Sharing out the kinetic energy in H₆⁵⁺ as a piece of the face-centred cubic lattice

Nuclei 1–6, each of charge 1, are fixed at (0,0,2), (0,1,1), (1,0,1), (1,1,0), (1,1,2) and (2,2,2), in units of 2/√2. An electron in ℝ³, at distances r₁, …, r₆ from them, has H = −½Δ − 1/r₁ − … − 1/r₆ in atomic units. How well do fragments of fewer than 6 nuclei bound its ground energy E from below?

Bounds are rounded outwards (lower ones down, upper ones up). Gaps, and the percentages of them closed, come from the printed bounds.

The point group Cs makes the sites within {2,3} equivalent. The distances are
site | to 1 | to 2 | to 3 | to 4 | to 5 | to 6
1 | 0 | 2 | 2 | 3.46 | 2 | 4
2 | 2 | 0 | 2 | 2 | 2 | 3.46
4 | 3.46 | 2 | 2 | 0 | 2.83 | 3.46
5 | 2 | 2 | 2 | 2.83 | 0 | 2
6 | 4 | 3.46 | 3.46 | 3.46 | 2 | 0

If H is an average of Hamiltonians with charges on fewer sites, E is at least the average of their ground energies, since H's ground state is a trial state for each of these fragments. If each fragment's weight is shared among its images under Cs, it's enough to match the total charges 1 on {1}, 2 on {2,3}, 1 on {4}, 1 on {5} and 1 on {6}. Single atoms do best with charge 6 each and the weights 1/6, 1/3, 1/6, 1/6 and 1/6, which gives E ≥ −18. For more sites, a search with linear programs picks weights, and charges in steps of 0.5. Beyond pairs it skips some sets of sites, favouring the most spread out. Pairs are certified in spheroidal coordinates, larger fragments by Birman–Schwinger.

With nearest-neighbour pairs:
−½Δ − 3/r₁ − 3/r₂ (sites 2 apart) ≥ −6.108, weight 1/3
−½Δ − 3/r₂ − 3/r₄ (sites 2 apart) ≥ −6.108, weight 1/3
−½Δ − 3/r₅ − 3/r₆ (sites 2 apart) ≥ −6.108, weight 1/3
The charges add up: (1/3)(3) = 1 on {1}; (1/3)(3) + (1/3)(3) = 2 on {2,3}; (1/3)(3) = 1 on {4}; (1/3)(3) = 1 on {5}; (1/3)(3) = 1 on {6}. So E ≥ −(1/3)(6.108) − (1/3)(6.108) − (1/3)(6.108) ≥ −6.108.

With all pairs:
−½Δ − 3/r₁ − 3/r₄ (sites 3.46 apart) ≥ −5.371, weight 1/3
−½Δ − 3/r₂ − 3/r₅ (sites 2 apart) ≥ −6.108, weight 1/3
−½Δ − 3/r₂ − 3/r₆ (sites 3.46 apart) ≥ −5.371, weight 1/3
The charges add up: (1/3)(3) = 1 on {1}; (1/3)(3) + (1/3)(3) = 2 on {2,3}; (1/3)(3) = 1 on {4}; (1/3)(3) = 1 on {5}; (1/3)(3) = 1 on {6}. So E ≥ −(1/3)(5.371) − (1/3)(6.108) − (1/3)(5.371) ≥ −5.617.

With triples:
−½Δ − 2/r₁ − 2/r₄ − 2/r₅ (sites 3.46, 2, 2.83 apart) ≥ −3.868, weight 1/2
−½Δ − 2/r₂ − 2/r₃ − 2/r₆ (sites 2, 3.46, 3.46 apart) ≥ −3.784, weight 1/2
The charges add up: (1/2)(2) = 1 on {1}; (1/2)(4) = 2 on {2,3}; (1/2)(2) = 1 on {4}; (1/2)(2) = 1 on {5}; (1/2)(2) = 1 on {6}. So E ≥ −(1/2)(3.868) − (1/2)(3.784) ≥ −3.826.

With quadruples:
−½Δ − 1.5/r₁ − 1/r₂ − 1.5/r₄ − 1.5/r₆ (sites 2, 3.46, 4, 2, 3.46, 3.46 apart) ≥ −2.684, weight 2/13
−½Δ − 1.5/r₁ − 1.5/r₂ − 1.5/r₄ − 1.5/r₆ ≥ −3.186, weight 4/13
−½Δ − 2/r₁ − 2/r₄ − 2/r₅ (sites 3.46, 2, 2.83 apart) ≥ −3.868, weight 2/13
−½Δ − 1.5/r₂ − 1.5/r₃ − 1.5/r₅ − 0.5/r₆ (sites 2, 2, 3.46, 2, 3.46, 2 apart) ≥ −3.166, weight 2/13
−½Δ − 2/r₂ − 2/r₃ − 2/r₅ − 1/r₆ ≥ −4.775, weight 3/13
The charges add up: (2/13)(1.5) + (4/13)(1.5) + (2/13)(2) = 1 on {1}; (2/13)(1) + (4/13)(1.5) + (2/13)(3) + (3/13)(4) = 2 on {2,3}; (2/13)(1.5) + (4/13)(1.5) + (2/13)(2) = 1 on {4}; (2/13)(2) + (2/13)(1.5) + (3/13)(2) = 1 on {5}; (2/13)(1.5) + (4/13)(1.5) + (2/13)(0.5) + (3/13)(1) = 1 on {6}. So E ≥ −(2/13)(2.684) − (4/13)(3.186) − (2/13)(3.868) − (2/13)(3.166) − (3/13)(4.775) ≥ −3.578.

All 6 nuclei together, with 10 Sturmian shells each, give −3.1380 ≤ E ≤ −3.1300 in 2.3 s. Gaps are measured from −3.1300.
fragments | site sets tried | lower | gap/(−E) | previous gap closed | added time
atoms | 5 | −18 | 475% | – | –
nearest-neighbour pairs | 6 | −6.108 | 95% | 80% | 0.2 s
all pairs | 11 | −5.617 | 79% | 16% | 0.4 s
triples | 9 | −3.826 | 22% | 72% | 11 s
quadruples | 7 | −3.578 | 14% | 36% | 25 s

By weight, the chosen pairs are 2.97 apart, against 2.58 over all 15 pairs. Searching again without one pair and its equivalents takes −5.617 to −5.646 for {1,4}, −5.646 for {2,5} and −5.646 for {2,6}. The pair bound lets each fragment choose its own state, with these uncertified moments:
state | ⟨−½Δ⟩ | ⟨1/r⟩ at 1 | ⟨1/r⟩ at 2,3 | ⟨1/r⟩ at 4 | ⟨1/r⟩ at 5 | ⟨1/r⟩ at 6
{1,4}, charges 3, 3 | 4.48 | 1.64 | – | 1.64 | – | –
{2,5}, charges 3, 3 | 4.13 | – | 1.71 | – | 1.71 | –
{2,6}, charges 3, 3 | 4.48 | – | 1.64 | – | – | 1.64
all 6 | 0.68 | 0.614 | 0.780 | 0.508 | 0.779 | 0.353
On average they pay 4.36 of kinetic energy for 9.98 of attraction, where the real state pays 0.68 for 3.8.

The nuclei repel by at least 6.258, so the −6.108 from nearest-neighbour pairs, unlike the atoms' bound, puts this geometry above −0.5, the energy of hydrogen and 5 distant bare nuclei.